Local energies of the spin-(½, 3/2) XXZ bond-alternating chain with a field along x

Each cell n ∈ ℤ has spins aₙ and bₙ of lengths ½ and 3/2 (ħ = 1), and

H = Σₙ [aˣₙbˣₙ + aʸₙbʸₙ + 1.5 aᶻₙbᶻₙ + 0.25 (bˣₙaˣₙ₊₁ + bʸₙaʸₙ₊₁) + 0.375 bᶻₙaᶻₙ₊₁ − 0.5 (aˣₙ + bˣₙ)].

Bound the ground-state energy per cell, e, by Barta's inequality with Jastrow functions.

Bounds are rounded outwards (lower ones down, upper ones up). Gaps come from the printed bounds.

No pattern of turns by π about z, repeating every one or two cells, makes all off-diagonal elements negative. So replace each by minus its size, which gives an energy e′ ≤ e. The gaps below include e − e′. The ground state is then nonnegative, so for any ψ > 0, e′ is an average of the local energy Hψ/ψ per cell over configurations, and at least its minimum. For spins of length s and z component m, put ψ = φ Π √binomial(2s, s + m). A step from m to m ± 1 then contributes s ∓ m in place of a square root. A pattern lists the sites in the order a₁, b₁, a₂, … and repeats. Single and double arrows are m = ±½ and ±3/2.

For φ = 1 the local energy is 0.40625 on ↑⇑, −1.15625 on ↑↑, −2.71875 on ↑↓, −4.28125 on ↑⇓, −3.5 on ↑↓↑⇓ and −3.34375 on ↑⇓↓⇑, and a search of all patterns finds nothing lower than −4.28125.

For φ = Πₙ u^((bᶻₙ)²), lowering aᶻₙ and raising bᶻₙ multiplies φ by u^(2bᶻₙ + 1); lowering bᶻₙ and raising aᶻₙ₊₁, by u^(−2bᶻₙ + 1); lowering aᶻₙ, by 1; lowering bᶻₙ, by u^(−2bᶻₙ + 1) (with the values before the move).

pattern | local energy | at u = 3/2
↑⇑ | 1.15625 − 0.75u⁻² | 0.8229
↑↑ | −0.28125 − 0.875u² | −2.2500
↑↓ | −2.46875 − 0.25u² | −3.03125
↑⇓ | −1.65625 − 2.625u⁻² | −2.8229
↑↓↑⇓ | −2.0625 − 1.3125u⁻² − 0.125u² | −2.9271
↑↓↓↑ | −2.03125 − 0.375u² | −2.8750

Each piece of the local energy depends on at most two consecutive spins, so a configuration is a path through overlapping words, and the lowest is a cycle. The table shows a few, including the lowest from a search of them all, the pattern ↑↓, so e ≥ −3.03125.

For φ = Πₙ u^(2 aᶻₙbᶻₙ) v^(2 bᶻₙaᶻₙ₊₁), lowering aᶻₙ and raising bᶻₙ multiplies φ by u^(−2bᶻₙ − 1) v^(−2bᶻₙ₋₁ + 2aᶻₙ₊₁); lowering bᶻₙ and raising aᶻₙ₊₁, by u^(−2aᶻₙ + 2bᶻₙ₊₁) v^(2bᶻₙ − 1); lowering aᶻₙ, by u^(−2bᶻₙ) v^(−2bᶻₙ₋₁); lowering bᶻₙ, by u^(−2aᶻₙ) v^(−2aᶻₙ₊₁).

pattern | local energy | at u = 11/16, v = 11/12
↑⇑ | 1.40625 − 0.25u⁻³v⁻³ − 0.75u⁻¹v⁻¹ | −0.7827
↑↑ | 0.46875 − 0.5u⁻² − 0.75u⁻¹v⁻¹ − 0.125v⁻² − 0.25uv | −2.0855
↑↓ | −0.46875 − 0.25(u⁻¹v⁻¹ + u²) − v² − 0.75uv | −2.2965
↑⇓ | −1.40625 − 0.75uv − 1.5u²v⁴ − 0.25u³v³ − 0.375u⁴v² | −2.5125
↑↑↓↓ | 0.28125 − 0.75(u⁻² + u⁻¹v) − 0.25uv⁻¹ | −2.4930
↑↓↓⇑ | −0.5625 − 0.125(u⁻¹v + uv⁻³ + u³v⁻¹) − 0.5v⁻⁴ − 0.625uv⁻¹ − 0.8125u²v⁻² | −2.5190
↑↓↓↑ | −0.28125 − 0.25u⁻¹v − 1.125v⁻² − 0.75uv⁻¹ | −2.5159
↑⇓↓⇑ | −0.84375 − 0.75uv⁻¹ − 1.5u²v⁻⁴ − 0.25u³v⁻³ | −2.5159

With words of four spins, the search finds no cycle below the pattern ↑↓↓⇑, so e ≥ −2.5190.

A matrix-product state of bond dimension 32 gives e ≤ −2.0561. Each row below optimizes one factor for every product of z components of its type and of even degree. Distances count places in the order above. The factors printed above were simplified, so a row of the same type can do better. A gap is the distance to −2.0561 as a fraction of |e| ≈ 2.0561.

products | factors | e ≥ | gap | some lowest patterns | time
one site | 1 | −2.969 | 44% | ↓⇑, ↓↑ | 0.01 s
pairs, distance ≤ 1 | 3 | −2.510 | 22% | ↓⇑, ↑↑↓↓, ↑↓↓⇑ | 0.03 s
pairs, distance ≤ 2 | 5 | −2.424 | 18% | ↓⇑, ↑↓↓⇑, ↑⇓↓⇑ | 0.03 s
pairs, distance ≤ 3 | 7 | −2.422 | 18% | ↓⇑, ↓↓, ↑⇓↓⇑ | 0.1 s
pairs, distance ≤ 4 | 9 | −2.416 | 18% | ↓⇑, ↓↓, ↑↑↓↓ | 1 s
degree ≤ 4, distance ≤ 2 | 13 | −2.398 | 17% | ↓⇑, ↓↑, ↑↓↓⇑ | 0.3 s
degree ≤ 4, distance ≤ 3 | 25 | −2.381 | 16% | ↓⇑, ↑↓↓⇑, ↓⇑↓↑ | 2 s

So local energies and that state give −2.381 ≤ e ≤ −2.0561. The lower bound comes from the optimized factors of the row “degree ≤ 4, distance ≤ 3”, by a separate certificate that is not printed. For comparison, locally translation-invariant density matrices on five spins give e ≥ −2.0609 (0.3 s), a gap of 0.0048, which is 68 times narrower than the 0.3249 of local energies. Altogether, with those density matrices, −2.0609 ≤ e ≤ −2.0561.